Ground-state bootstrap of a pair of double wells

On the whole of ℝ², with ħ = 1, H = ½(p_x² + p_y²) + V and
  V = −(x² + y²) + 0.25(x⁴ + y⁴) + 2(x² − y²)².
Bound the ground energy E₀ on both sides.

Bounds, including derived ones, are rounded outwards (lower ones down, upper ones up). Widths, growth factors and percentages come from the printed numbers, and keep two significant digits.

Expanded, V = 2.25x⁴ − 4x²y² + 2.25y⁴ − x² − y². The ground state is invariant under y → −y, x → −x and (x, y) → (y, x). The partial derivatives of V are
  V_x = 9x³ − 8xy² − 2x
  V_y = −8x²y + 9y³ − 2y
Stationarity, ⟨[H, O]⟩ = 0, gives
  O = xp_x: ⟨p_x²⟩ = 9⟨x⁴⟩ − 8⟨x²y²⟩ − 2⟨x²⟩
So E₀ = ⟨ε⟩, with ε = 6.75x⁴ − 12x²y² + 6.75y⁴ − 2x² − 2y².

Every state has ⟨O†O⟩ ≥ 0, and the ground state also has ⟨O†[H, O]⟩ ≥ 0, as O cannot lower its energy. For O = ∂_x + W, with a polynomial W, these are ⟨P⟩ ≥ 0 and ⟨N⟩ ≥ 0, where
  P = xV_x + W² − W_x, N = ½V_xx − 2WV_x + 0.5|∇W|², and likewise in the other variables.

From below:
  O = ∂_x + 0.2x: P₁ = 9x⁴ − 8x²y² − 1.96x² − 0.2
  O = ∂_y + 0.2y: P₂ = −8x²y² + 9y⁴ − 1.96y² − 0.2
  ε − 0.5P₁ − 0.5P₂ = 2.25x⁴ − 4x²y² + 2.25y⁴ − 1.02x² − 1.02y² + 0.2
This equals −2 + vᵀGv, where the positive pivots of G's Gaussian elimination show that it is a sum of squares:
  v = (y², x², 1), G = [2.25, −2, −0.51; −2, 2.25, −0.51; −0.51, −0.51, 2.2], pivots ≈ 2.3, 0.47, 0.12
Hence E₀ ≥ −2.

From above:
  O = ∂_x + 7.1x: N₃ = −127.8x⁴ + 113.6x²y² + 41.9x² − 4y² + 24.205
  O = ∂_y + 7.1y: N₄ = 113.6x²y² − 127.8y⁴ − 4x² + 41.9y² + 24.205
  −ε − 0.053N₃ − 0.053N₄ = 0.0234x⁴ − 0.0416x²y² + 0.0234y⁴ − 0.0087x² − 0.0087y² − 2.56573
This equals −2.65 + vᵀGv:
  v = (y², x², 1), G = [0.0234, −0.0208, −0.00435; −0.0208, 0.0234, −0.00435; −0.00435, −0.00435, 0.08427], pivots ≈ 0.023, 0.0049, 0.070
Hence E₀ ≤ 2.65.

Give weight 1 to x and y and weight 2 to each momentum. Both conditions, for all O up to a total weight, and stationarity, for products of two such O, form a semidefinite program in the moments. Its least and greatest ⟨H⟩ bound E₀, and its duals are checked exactly. The width between the bounds is relative to the zero-point energy, E₀ − min V ≈ 2.86.

constraints | free moments | lower | upper | width | seconds
⟨V⟩ with position moments only | 3 | −2.0001 | none | — | 0.01
weight 2, without ⟨O†[H, O]⟩ ≥ 0 | 3 | −1.88 | none | — | 0.02
weight 2 (8 operators) | 3 | −1.88 | 2.57 | 1.6 | 0.03
weight 3 (16 operators) | 6 | 0.792 | 1.68 | 0.31 | 0.06
weight 4 (30 operators) | 10 | 0.8540 | 1.10 | 0.086 | 0.08
weight 5 (50 operators) | 15 | 0.86048 | 0.8630 | 8.8×10⁻⁴ | 0.1
weight 6 (80 operators) | 21 | 0.860725 | 0.860789 | 2.2×10⁻⁵ | 0.4
weight 7 (120 operators) | 29 | 0.86073895 | 0.86073988 | 3.3×10⁻⁷ | 0.9

Trial states give E₀ ≤ 0.946 (Hartree product) and E₀ ≤ 0.86073925 (44 oscillator states a variable). The bootstrap's upper bound passes the first at weight 5.

With constraints left out at weight 5, each bound's distance from the opposite end of the best interval, [0.86073895, 0.86073925], grows by the factor in brackets:

restriction | lower | upper
no product of two momenta | 0.8577 (×12) | 1.04 (×79)
no O above weight 2 mixes variables | 0.801 (×230) | 1.76 (×400)
⟨O†O⟩ only without momenta | 0.846 (×57) | 0.98 (×53)
⟨O†[H, O]⟩ ≥ 0 only to weight 4, stationarity kept | 0.8540 (×26) | 1.10 (×110)
⟨O†O⟩ only to weight 4 | 0.85981 (×3.6) | 0.895 (×15)

The same constraints bound other means. The further columns are uncertified.

mean of | certified at weight 5 | a loose optimum at weight 2, without ⟨O†[H, O]⟩ ≥ 0 | Hartree product state
x² | [0.4005, 0.4018] | 2.06 | 0.33
x²y² | [0.2422, 0.2440] | 4.24 | 0.11
x⁴ | [0.3978, 0.3998] | 4.24 | 0.27
p_x² | [0.8408, 0.8429] | 0.12 | 0.85

O = x − 0.13x³ + 0.25xy² has zero mean, ⟨O[H, O]⟩ ≤ 0.4934 and ⟨O²⟩ ≥ 0.4274, so E₁ − E₀ ≤ 1.155 (diagonalization gives 1.139). The variance of x is at least 0.4, so the dipole sum rule makes its polarizability at least 4 × 0.4² ≥ 0.640. A Gaussian with variances 0.28 and 0.28 gives E₀ ≤ 1.078, above the best upper bound by 7.6% of the zero-point energy.